Second-order perturbation theory made rigorous: a lower bound on the ³S° energy of Hf⁶⁶⁺

In Hf⁶⁶⁺, N = 6 electrons move around a fixed nucleus of charge Z = 72. In atomic units their nonrelativistic Hamiltonian is H = Σ h_i + Σ 1/r_ij, with h = −½∇² − Z/r and the second sum over the 15 pairs. We bound E, the lowest energy with total spin S = 1, orbital angular momentum L = 0 and odd parity, in the continuum and not just in a basis set. H conserves those and the z components of S and L, so we fix them all. States and levels of H always mean those of this sector. Working is shown rounded, but the final bounds have been verified in interval arithmetic from the exact integrals. Bounds on E are rounded outwards, and the windows between them come from the printed numbers. Some other working uses unrounded values, so its last digits may not match, and a number printed as zero may only be small.

Shells and pairs
The levels of h are −Z²/2n², which is −2592 for the K shell (1s) and −648 for the L shell (2s and 2p). Call everything orthogonal to them external, or X. There h ≥ −Z²/18 = −288.0. The lowest occupation of the shells is K²L⁴, with a one-electron energy of −(3/2)Z² = −7776. Its only ³S° term comes from the configuration 1s² 2s 2p³. Call it Φ. Here are the hydrogenic pair states ψ, with the mean number of pairs that Φ has in each. The last column is the squared norm of the part of ψ/r₁₂ in which both electrons are external.
pair | number | ⟨r₁₂⟩ | ⟨1/r₁₂⟩ | both external
1s² ¹S | 1 | 0.03038 | 45.00 | 993
1s2s ¹S | 1/2 | 0.08570 | 16.69 | 189
1s2s ³S | 3/2 | 0.08697 | 13.53 | 5.12
1s2p ¹P° | 3/2 | 0.07095 | 18.71 | 97.9
1s2p ³P° | 9/2 | 0.07474 | 16.25 | 22.7
2s² ¹S | 0 | 0.1176 | 10.83 | –
2s2p ¹P° | 2 | 0.09342 | 13.78 | 66.5
2s2p ³P° | 1 | 0.1237 | 9.562 | 8.25
2p² ¹S | 0 | 0.09489 | 15.61 | –
2p² ³P | 3 | 0.1003 | 11.81 | 18.7
2p² ¹D | 0 | 0.09811 | 13.33 | –
The pairs 2s² ¹S and 2p² ¹S have the same symmetry. The element between them is 0.02622 for r₁₂.

The upper bound
Summed over the pairs, the repulsion is 45.00 + (1/2)·16.69 + (3/2)·13.53 + (3/2)·18.71 + (9/2)·16.25 + 2·13.78 + 9.562 + 3·11.81 = 247.4, so the hydrogenic state has the energy −7528.6. With Z − q in place of Z in its orbitals, it has −(3/2)(Z² − q²) + 3.436(Z − q). That is least at q = 1.15, and gives E ≤ −7530.5. Hydrogenic orbitals with the separate charges 71.6 for 1s, 70.3 for 2s and 69.5 for 2p, made orthogonal in order of n, give E ≤ −7531.8.

Floors under the other states
Bazley's inequality says that 1/r₁₂ ≥ Π(Π r₁₂ Π)⁻¹Π for any projector Π on pair states. For each pair we may choose Π according to where the other electrons are, since that commutes with everything that acts on the pair. Take Π to project on the KK, KL or LL pair states, whichever makes the number of K electrons 2. The resulting Hamiltonian conserves the occupation of the shells. With two K electrons, each pair within the K and L shells keeps a repulsion of 1/⟨r₁₂⟩. The exception is 2s² ¹S with 2p² ¹S, whose 2 × 2 matrix has to be inverted. That gives them 9.064 and 11.23, with −2.504 between them. All other pairs keep nothing.

In K²L³X, the K and L electrons must have spin 1/2 or 3/2. Of such terms, 1s² 2s² 2p with 1s² 2p³ ²P° keeps the least repulsion, 32.91 + 11.67 + 3·11.50 + (1/2)·14.09 + (3/2)·13.38 + 9.064 + (1/2)·10.70 + (3/2)·8.084 = 132.7 in 1s² 2s² 2p, likewise 145.2 in 1s² 2p³, and −2.0 between them. The lower eigenvalue of that matrix is 132.4. In the same way, each other occupation that occurs in the sector has a floor under its energy.
occupation | one-electron energy ≥ | lowest term | repulsion kept | floor
K²L³X | −7416.0 | 1s² 2s² 2p with 1s² 2p³ ²P° | 132.4 | −7283.6
K²L²X² | −7056.0 | 1s² 2s² with 1s² 2p² ¹S | 87.6 | −6968.4
KL⁵ | −5832.0 | – | 0 | −5832.0
KL⁴X | −5472.0 | – | 0 | −5472.0
KL³X² | −5112.0 | – | 0 | −5112.0
L⁵X | −3528.0 | – | 0 | −3528.0
L⁴X² | −3168.0 | – | 0 | −3168.0
Of the remaining occupations that symmetry doesn't rule out, K²LX³ has the lowest floor, −6640.0.
Φ itself keeps a repulsion of 196.8, for an energy of −7579.2. So far, then, E ≥ −7579.3.

Treating Φ exactly
We needn't give up any repulsion in Φ. Let μ = ⟨Φ|H|Φ⟩ = −7528.6, and let R = (H − μ)Φ be the residual. Divide the states orthogonal to Φ into parts, such that H is at least the operator that equals μ + g_c on part c, and let w_c be the squared norm of R in that part. For a state aΦ + Σ χ_c, completing the square in each χ_c gives
⟨H − μ + x⟩ ≥ x|a|² + Σ [2 Re(a⟨χ_c|R⟩) + (x + g_c)|χ_c|²] ≥ [x − Σ w_c/(x + g_c)]|a|².
So E ≥ μ − x whenever every x + g_c is positive and x ≥ Σ w_c/(x + g_c). This is the Feshbach–Schur, or Löwdin, bound. Each gap g_c is a floor less μ.

Since Φ is an eigenstate of Σ h_i, R is just the part of (Σ 1/r_ij)Φ that is orthogonal to Φ. Its weight in KL³X² is (1/2)·189 + (3/2)·5.12 + (3/2)·97.9 + (9/2)·22.7 = 351. Its weight in K²L³X can be estimated from the spherical mean Y(r) of the potential that an outer electron feels from the others. The external part of Y times its orbital has a squared norm of ⟨Y²⟩ less the part within K and L, which is 5093 − 4473 = 621 for 2s and 5882 − 5299 = 584 for 2p. That adds up to 2372 over the outer electrons, and with exchange and the other moves it is 1949. Its whole squared norm is the variance σ² = 4165, and the lowest gap is g = 245.0. Temple's inequality would give x = σ²/g = 17.0. Our inequality with a single part needs x(x + 245.0) = 4165, or x = 16.0. But not all of R lies at the lowest floor. With one part for each occupation, x = 8.7:
part | weight w | gap g | w/(x + g)
K²L³X | 1949 | 245.0 | 7.7
K²L²X² | 197 | 560.2 | 0.3
KL⁵ | 159 | 1697 | 0.1
KL⁴X | 483 | 2057 | 0.2
KL³X² | 351 | 2417 | 0.1
L⁵X | 32.4 | 4001 | 0.0
L⁴X² | 993 | 4361 | 0.2

Step 1
We can divide a part further by the hydrogenic shell n of its external electrons, counting the continuum as n = ∞. Beyond shell n, each has h ≥ −Z²/2(n + 1)². At each step we try separating the next shell wherever we can, as far as n = 4 for one external electron and n = 3 for two.

Fixing the angular momentum l of a lone external electron fixes the parity of the others and limits their L, which can rule out their lowest term. In each part of K²L³X that isn't yet divided by l, we try separating the l with the most weight among those that would raise the floor.

The Hamiltonian H′ behind the floors discards D = H − H′ ≥ 0, whose mean in Φ is Δ = 247.4 − 196.8 = 50.6. With P = |Φ⟩⟨Φ|, our bound amounts to dropping (1 − P)D(1 − P). If we drop (1 − τP)D(1 − τP) instead, R is multiplied by τ, and Φ loses (1 − τ)²Δ. Writing s = Σ w_c/(x + g_c), the condition becomes x ≥ (1 − τ)²Δ + τ²s, which at the best τ is x ≥ sΔ/(s + Δ).

Of the seven divisions that we try, we list the best two.
try | x falls by
separate n = 3 in K²L³X | 1.6
separate n = 3 in K²L²X² | 0.1
use the discarded repulsion | 1.3
So we separate n = 3 in K²L³X. Then x = 7.1, with:
part | weight w | gap g | w/(x + g)
K²L³X with n = 3 for X | 663 | 245.0 | 2.6
K²L³X with n ≥ 4 for X | 1287 | 371.0 | 3.4

Step 2
The floors don't need any repulsion in Φ. So where Π would put a pair's electron back in the L shell to make K²L⁴, we can instead project on pairs with that electron in shell n = 3. The largest eigenvalue of r₁₂ is under 13.62/Z with a K partner and 16.81/Z with an L partner, so that shell's floor in K²L³X rises by 72(2/13.62 + 3/16.81) = 23.4. But Φ then keeps only its KK repulsion, so Δ grows to 214.5.

Of the eight divisions that we try, we list the best one.
try | x falls by
separate n = 4 in K²L³X | 0.4
let the n = 3 electron of K²L³X feel the repulsion | 0.2
use the discarded repulsion | 0.9
So we use the discarded repulsion. Then x = 6.2, with s = 7.1.

Step 3
Of the eight divisions that we try, we list the best three.
try | x falls by
separate l = 1 in K²L³X with n = 3 for X | 0.0
separate n = 4 in K²L³X | 0.3
separate n = 3 in K²L²X² | 0.1
let the n = 3 electron of K²L³X feel the repulsion | −0.4
So we separate n = 4 in K²L³X. Then x = 5.9, with:
part | weight w | gap g | w/(x + g)
K²L³X with n = 4 for X | 186 | 371.0 | 0.5
K²L³X with n ≥ 5 for X | 1100 | 429.3 | 2.5

Step 4
Of the eight divisions that we try, we list the best three.
try | x falls by
separate l = 1 in K²L³X with n = 3 for X | 0.0
separate l = 1 in K²L³X with n ≥ 5 for X | 0.0
separate n = 3 in K²L²X² | 0.1
let the n = 3 electron of K²L³X feel the repulsion | −0.4
We keep a try only if it lowers x by at least 0.2, before rounding. Here none does, so we stop.

The proof
Take x = 6.0. The lowest gap of any state is 245.0, so every x + g_c is positive, and Σ w_c/(x + g_c) = 662.55/251.00 + 186.31/377.00 + 1100.2/435.32 + 197.38/566.16 + 159.07/1702.6 + 482.54/2062.6 + 351.01/2422.6 + 32.401/4006.6 + 993.17/4366.6 = 6.72. With Δ = 50.65, that makes sΔ/(s + Δ) = 5.93 ≤ x. So E ≥ μ − 6.0, with μ ≥ −7528.6.

Result
−7534.6 ≤ E ≤ −7531.8. The window of 2.8 is 1.1% of the hydrogenic state's repulsion, where Bazley's inequality alone left 47.5. For comparison, we try the hydrogenic states of eight other terms, each at its best q. Four come out below our window, and the highest of those is 1s² 2s 2p³ ⁵S°. It has a repulsion of 3.319Z, so with q = 1.11 its energy is at most −7538.8. That proves that the lowest ³S° state lies at least 4.2 above the lowest ⁵S° state.